Certified bond orders and spin densities of the 2-vinylallyl radical in the Pariser–Parr–Pople model

The molecule is C₅H₇, with the SMILES [CH2]C(=C)C=C. Its five carbons, numbered in that order, have one π orbital each, and the four bonds are 1–2–3, 4–5 and 2–4. The Hamiltonian is H = −t Σ hᵢⱼ + U Σ nᵢ↑nᵢ↓ + Σ Vᵢⱼ(nᵢ − 1)(nⱼ − 1), where hᵢⱼ = Σσ (c†ᵢσ cⱼσ + h.c.) hops along a bond. Here t = 2.4 eV and U = 11.26 eV. The geometry is idealized as flat, with bonds of 1.4 Å and 120° angles; 1–2–4–5 is trans. The last sum has each pair of atoms once. At r Å apart, Vᵢⱼ is Ohno's form U/√(1 + (Ur/14.4)²) rounded to 0.01 eV, which at the shortest distances gives 7.59 eV at 1.40 Å, 5.25 eV at 2.425 Å and 4.68 eV at 2.80 Å.

Consider the lowest state of this finite lattice model with five π electrons and total spin S = Sᶻ = 1/2, or the equal mixture if there are several. We bound its expectation values of 12 local operators X, such as h₄₅, Sᶻ₁, n₁↑n₁↓ and S₄·S₅. A bond's order is ⟨hᵢⱼ⟩/2.

Bounds are rounded outwards (lower ones down, upper ones up). Ratios and percentages come from the printed numbers.

The Hückel levels are ±4.435, ±1.837 and 0 eV, so five free electrons leave an open shell, with one in the orbital at 0 eV. Atom by atom, the frontier orbital is (0.71, 0, −0.71, 0, 0) at 0 eV. A numerical eigenvector of spin 1/2 over 100 determinants shows that the lowest doublet has ⟨H⟩ ≤ −8.8113 eV, against −8.2115 eV for the best determinant found, a correlation energy of 0.5998 eV. So that doublet's ⟨X⟩ lies between the least and greatest values over all moments that obey its ceiling on ⟨H⟩, make ⟨A†B⟩ a positive semidefinite matrix, and have ⟨A†Z⟩ = 0 for Z = Σnᵢ − 5 and the total Sᶻ − 1/2 and S⁺. They are also invariant under particle–hole conjugation. A and B run over 1, cᵢσ, nᵢ, nᵢ↑nᵢ↓, cᵢ↑cᵢ↓ and the spins Sᵢ and the families below, together with adjoints, spin-rotated images and i ↔ j.

level | added | moments | ⟨H⟩ ≥ | room under the ceiling | room/correlation energy | seconds for all X
1 | nᵢ↓cᵢ↑ on the 5 atoms | 120 | −9.8583 | 1.0470 | 175% | 1.9
2 | c†c and cc on all 10 pairs (the D, Q and G conditions); Sᶻᵢcⱼ↑ + S⁻ᵢcⱼ↓ on the 4 bonds | 359 | −8.8359 | 0.0246 | 4.1% | 14
3 | nᵢcⱼ↑ on the 4 bonds; c†ⱼ↓cᵢ↑cᵢ↓ on the 4 bonds; Sᶻᵢcₖ↑ + S⁻ᵢcₖ↓ on the 4 pairs i, k two bonds apart | 640 | −8.8192 | 0.0079 | 1.3% | 34
4 | stationarity conditions, ⟨[H, A†B]⟩ = 0, true of any eigenstate, for A and B of the form cᵢ↑ or nᵢ↓cᵢ↑ | 662 | −8.8187 | 0.0074 | 1.2% | 36

Each end of each interval on ⟨X⟩ has its own verified certificate.

X | free electrons | level 1 | level 2 | level 3 | level 4 | trial state
h₁₂ | 1.307 | [0.14, 1.84] | [1.05, 1.38] | [1.133, 1.315] | [1.192, 1.255] | 1.227
h₂₃ | 1.307 | [0.26, 1.90] | [1.08, 1.41] | [1.160, 1.340] | [1.222, 1.285] | 1.253
h₂₄ | 0.765 | [0.02, 1.54] | [0.54, 0.79] | [0.594, 0.732] | [0.637, 0.684] | 0.660
h₄₅ | 1.848 | [0.83, 2.00] | [1.654, 1.823] | [1.700, 1.796] | [1.712, 1.786] | 1.754
h₄₅ − h₂₄ | 1.083 | [−0.52, 1.91] | [0.89, 1.26] | [0.983, 1.189] | [1.038, 1.137] | 1.094
Sᶻ₁ | 0.250 | [−0.23, 0.50] | [0.238, 0.349] | [0.263, 0.327] | [0.278, 0.314] | 0.295
Sᶻ₂ | 0.000 | [−0.22, 0.27] | [−0.085, −0.053] | [−0.0766, −0.0592] | [−0.0702, −0.0659] | −0.0689
Sᶻ₃ | 0.250 | [−0.24, 0.50] | [0.227, 0.339] | [0.251, 0.317] | [0.265, 0.302] | 0.286
n₁↑n₁↓ | 0.187 | [0.00, 0.28] | [0.082, 0.132] | [0.0929, 0.1210] | [0.1029, 0.1105] | 0.1071
n₂↑n₂↓ | 0.250 | [0.08, 0.40] | [0.175, 0.217] | [0.1878, 0.2108] | [0.1914, 0.2084] | 0.1999
S₂·S₄ | −0.055 | [−0.60, 0.60] | [−0.113, −0.043] | [−0.0922, −0.0504] | [−0.0837, −0.0545] | −0.0687
S₄·S₅ | −0.320 | [−0.67, 0.67] | [−0.490, −0.414] | [−0.473, −0.428] | [−0.468, −0.433] | −0.451

Level 2 proves that bond 4–5 has a higher order than 2–4, that the interaction lowers ⟨n₁↑n₁↓⟩, that the interaction lowers ⟨S₄·S₅⟩ and that the spin density on atom 2 is negative. Subtracting level 4's intervals of h₄₅ and h₂₄ would give [1.028, 1.149], 1.22 times as wide as bounding the difference itself. Stationarity narrows the intervals by 22% for S₄·S₅ up to 75% for Sᶻ₂.

A worse trial state raises the ceiling. At level 3 the interval for h₂₄ then grows like this:

ceiling raised by | room | interval | width/√room
0 | 0.0079 | [0.594, 0.732] | 1.6
0.008 | 0.0159 | [0.565, 0.760] | 1.5
0.02 | 0.0279 | [0.534, 0.792] | 1.5
0.1 | 0.1079 | [0.411, 0.917] | 1.5

From the first row to the third, the width goes as the room to the power 0.50, near the ½ expected if the least energy at fixed ⟨X⟩ is quadratic in ⟨X⟩.